Density-matrix bounds for singlet AlH₂⁻ as its Al–H bonds stretch, (6e, 6o)

The model geometry, chosen for the singlet, is C2v, with these bond lengths in Å: each Al–H 1.71. Angle: H1–Al–H2 92°. From there Al–H1 and Al–H2 are set to r = 1.5, 1.71, 2.1, 2.5, 2.9, 3.4 and 4.3 Å, the pieces moving rigidly. At each point H is the Coulomb Hamiltonian of 6 electrons in the 6 natural orbitals of a ¹A₁ CASSCF/cc-pVTZ solution, with 5 inner orbitals (3 a₁, 1 b₁, 1 b₂) kept full. This finite model is defined by its integrals in double precision, and its lower bounds say nothing about the continuum.

Orbitals at 1.71 Å (C2v labels; main atomic weights):
1 (a₁): σ(Al–H); H 1s 56%, Al 3s 28%
2 (b₂): σ(Al–H); H 1s 66%, Al 3p 33%
3 (a₁): on Al; Al 3s 50%, Al 3p 45%
4 (b₁): Al 3pπ
5 (a₁): σ*(Al–H); H 1s 39%, Al 3p 32%
6 (b₂): σ*(Al–H); Al 3p 55%, H 1s 33%, non-valence 12%

E(r) is H's lowest singlet eigenvalue, in millihartree (mEh) from −243.030 hartree. The correlation energy will mean its depth below the restricted Hartree–Fock solution of H that is reached from Φ, the closed-shell determinant of these orbitals with most weight in that state. How do the lower bounds hold up along this path, and do MP2 or coupled cluster fall below them?

Energy bounds are rounded outwards (lower ones down, upper ones up), and MP2, CCSD and CCSD(T) energies towards E. The bounds' gaps, and the percentages that follow, come from the printed numbers.

⟨H⟩ is linear in the one- and two-electron density matrices (the moments), so its minimum under conditions that every state obeys is a lower bound, here certified in interval arithmetic. The minimizing moments are called the optimum. With annihilators a, occupations n = a†a and their total N, ⟨B†B⟩ ≥ 0 for any linear combination B of monomials aa (D), a†a† (Q) or a†a (G). For aaa (T1) or a†aa (T2), the three-electron terms cancel in ⟨B†B + BB†⟩ ≥ 0. The moments are spin-invariant, and obey the sum rules ⟨X(N − 6)⟩ = ⟨XS_z⟩ = 0 for X = 1 or a†a.

Full CI gives the trial state Ψ (¹A₁), which is numerically exact, so the gaps below are the lower bounds' own slack.
r | natural occupations | weight of Φ | correlation energy | E ≤
1.5 Å | 1.99 1.98 1.87 0.13 0.02 0.02 | 0.92 | 44.9 | −28.412
1.71 Å | 1.98 1.97 1.88 0.12 0.02 0.02 | 0.92 | 47.7 | −47.930
2.1 Å | 1.97 1.95 1.89 0.10 0.05 0.04 | 0.91 | 55.9 | −26.643
2.5 Å | 1.95 1.93 1.90 0.09 0.08 0.07 | 0.89 | 65.1 | 11.522
2.9 Å | 1.94 1.89 1.88 0.11 0.10 0.08 | 0.86 | 74.6 | 46.529
3.4 Å | 1.94 1.84 1.84 0.16 0.15 0.07 | 0.82 | 88.0 | 81.806
4.3 Å | 1.94 1.71 1.70 0.30 0.29 0.06 | 0.70 | 120 | 123.584

Lower bounds, with each gap as a share of the correlation energy:
r | DQ | DQG | DQG+T1 | DQG+T1+T2
1.5 Å | −46.72 (41%) | −29.839 (3.2%) | −28.689 (0.62%) | −28.417 (0.011%)
1.71 Å | −66.84 (40%) | −49.584 (3.5%) | −48.218 (0.60%) | −47.937 (0.015%)
2.1 Å | −47.8 (38%) | −28.546 (3.4%) | −26.929 (0.51%) | −26.654 (0.020%)
2.5 Å | −13.8 (39%) | 9.12 (3.7%) | 11.179 (0.53%) | 11.504 (0.028%)
2.9 Å | 13.5 (44%) | 43.62 (3.9%) | 46.040 (0.66%) | 46.501 (0.038%)
3.4 Å | 13.5 (78%) | 78.29 (4.0%) | 80.978 (0.94%) | 81.756 (0.057%)
4.3 Å | −9.2 (111%) | 118.61 (4.1%) | 121.751 (1.5%) | 123.405 (0.15%)
mean seconds | 0.02 | 0.04 | 0.06 | 0.2

Next is the DQG optimum, uncertified. An eigenvalue is the least value of a condition's mean square over B with coefficients of norm 1 (– if above −10⁻⁵).
r | DQG gap | largest difference from Ψ's occupations | T1 eigenvalue | T2 eigenvalue | gap closed by T1
1.5 Å | 1.427 | 0.0062 | −0.0035 | −0.0045 | 81%
1.71 Å | 1.654 | 0.0072 | −0.0042 | −0.0060 | 83%
2.1 Å | 1.903 | 0.0079 | −0.0057 | −0.0081 | 85%
2.5 Å | 2.402 | 0.011 | −0.0084 | −0.013 | 86%
2.9 Å | 2.909 | 0.014 | −0.011 | −0.018 | 83%
3.4 Å | 3.516 | 0.021 | −0.016 | −0.024 | 76%
4.3 Å | 4.974 | 0.030 | −0.025 | −0.040 | 63%

At 1.71 Å, Ψ has the leading weights |222000⟩ 0.919, |220200⟩ 0.057, |112011⟩ 0.0088 (digits are occupations of that point's natural orbitals, in order). The DQG optimum violates T1, for example on orbitals 1 [σ(Al–H)], 3 [on Al], 4 [Al 3pπ] and 6 [σ*(Al–H)]. Take B₁ = a₆↑a₄↑a₁↓ and B₂ = a₆↑a₄↑a₃↓ (braces are anticommutators).
rounded mean of | Ψ | DQG
{B₁†, B₁} = n₁↓n₄↑n₆↑ + (1−n₁↓)(1−n₄↑)(1−n₆↑) = 1 − n₁↓ − n₄↑ − n₆↑ + n₁↓n₄↑ + n₁↓n₆↑ + n₄↑n₆↑ | 0.0051 | 0.0078
{B₂†, B₂} = n₃↓n₄↑n₆↑ + (1−n₃↓)(1−n₄↑)(1−n₆↑) | 0.0007 | −0.0004
{B₁†, B₂} = [n₄↑n₆↑ − (1−n₄↑)(1−n₆↑)]a†₁↓a₃↓ = −(1 − n₄↑ − n₆↑)a†₁↓a₃↓ | −0.0018 | −0.0036
The last column's −0.0004 for B₂ is already impossible, and the cross term makes it worse. For B = B₁ + 2B₂, ⟨B†B + BB†⟩ = 0.0078 − 4×0.0004 − 4×0.0036 = −0.0082, against 0.0007 in Ψ. Alone, this 2×2 block gives E ≥ −49.475, closing 6.6% of the gap.

That optimum also violates T2, for example on orbitals 1, 2 [σ(Al–H)] and 5, 6 [σ*(Al–H)]. Take B₁ = a†₆↓a₅↑a₂↓ and B₂ = a†₅↓a₅↑a₁↓.
rounded mean of | Ψ | DQG
{B₁†, B₁} = n₂↓n₅↑(1−n₆↓) + (1−n₂↓)(1−n₅↑)n₆↓ = n₆↓ + n₂↓n₅↑ − n₂↓n₆↓ − n₅↑n₆↓ | 0.0069 | 0.0071
{B₂†, B₂} = n₁↓n₅↑(1−n₅↓) + (1−n₁↓)(1−n₅↑)n₅↓ | 0.0051 | 0.0021
{B₁†, B₂} = −[n₅↑ + (1−n₅↑)]a†₂↓a†₅↓a₆↓a₁↓ = −a†₂↓a†₅↓a₆↓a₁↓ | −0.0055 | −0.0052
In the last column the cross term's size exceeds the Cauchy–Schwarz limit √(0.0071×0.0021) = 0.0039. For B = B₁ + 2B₂, ⟨B†B + BB†⟩ = 0.0071 + 4×0.0021 − 4×0.0052 = −0.0053, against 0.0053 in Ψ. Alone, this 2×2 block gives E ≥ −49.502, closing 5.0% of the gap.

At 4.3 Å, where the DQG gap is largest in mEh, Ψ has the leading weights |222000⟩ 0.702, |211110⟩ 0.121, |220200⟩ 0.045. The DQG optimum violates T1, for example on orbitals 1 [Al 3s], 5 [σ*(Al–H)] and 6 [Al 3pπ]. For B = a₆↓a₅↑a₁↑, {B†, B} = n₁↑n₅↑n₆↓ + (1−n₁↑)(1−n₅↑)(1−n₆↓) = 1 − n₁↑ − n₅↑ − n₆↓ + n₁↑n₅↑ + n₁↑n₆↓ + n₅↑n₆↓ has the mean 0.001 in Ψ, but −0.016 in that optimum. Alone, this inequality gives E ≥ 118.90, closing 5.8% of the gap.

That optimum also violates T2, for example on orbitals 3 [σ(Al–H)] and 4, 5 [σ*(Al–H)]. Take B₁ = a†₄↓a₅↑a₃↓ and B₂ = a†₅↓a₄↑a₃↓.
rounded mean of | Ψ | DQG
{B₁†, B₁} = n₃↓(1−n₄↓)n₅↑ + (1−n₃↓)n₄↓(1−n₅↑) = n₄↓ − n₃↓n₄↓ + n₃↓n₅↑ − n₄↓n₅↑ | 0.091 | 0.101
{B₂†, B₂} = n₃↓n₄↑(1−n₅↓) + (1−n₃↓)(1−n₄↑)n₅↓ | 0.041 | 0.009
{B₁†, B₂} = −[n₃↓ + (1−n₃↓)]a†₅↑a†₅↓a₄↓a₄↑ = −a†₅↑a†₅↓a₄↓a₄↑ | −0.060 | −0.055
In the last column the cross term's size exceeds the Cauchy–Schwarz limit √(0.101×0.009) = 0.030. For B = B₁ + 2B₂, ⟨B†B + BB†⟩ = 0.101 + 4×0.009 − 4×0.055 = −0.083, against 0.015 in Ψ. Alone, this 2×2 block gives E ≥ 118.87, closing 5.2% of the gap.

MP2, CCSD (iterated from the CISD amplitudes) and CCSD(T) are floating-point values for the same H, on the restricted Hartree–Fock solution that Φ relaxes to. A value below a lower bound is marked with the first rung that shows it. Unmarked values lie above E.
r | HOMO–LUMO gap (hartree) | MP2 | CCSD | CCSD(T)
1.5 Å | 0.34 | −8.7 | −28.320 | −28.367
1.71 Å | 0.35 | −27.0 | −47.791 | −47.861
2.1 Å | 0.37 | −1.7 | −26.42 | −26.526
2.5 Å | 0.37 | 40.9 | 11.81 | 11.662
2.9 Å | 0.35 | 80.6 | 46.79 | 46.632
3.4 Å | 0.31 | 122.0 | 81.910 | 81.742 < DQG+T1+T2
4.3 Å | 0.26 | 174.3 | 122.55 < DQG+T1+T2 | 122.64 < DQG+T1+T2
CCSD(T) is below this H's exact energy at 3.4 Å and 4.3 Å, at 4.3 Å by at least 123.405 − 122.64 = 0.765 mEh (0.64% of the correlation energy). CCSD is below this H's exact energy at 4.3 Å, by at least 123.405 − 122.55 = 0.855 mEh (0.71% of the correlation energy).

One point's lower bound and another's upper bound enclose E(4.3 Å) − E(1.71 Å), which the trial energies put at 171.514.
conditions | at least | at most | width over that
DQG | 118.61 − (−47.930) = 166.54 | 123.584 − (−49.584) = 173.168 | 3.9%
DQG+T1 | 121.751 − (−47.930) = 169.681 | 123.584 − (−48.218) = 171.802 | 1.2%
DQG+T1+T2 | 123.405 − (−47.930) = 171.335 | 123.584 − (−47.937) = 171.521 | 0.11%
DQ proves that 1.71 Å is the lowest of these points in this orbital space.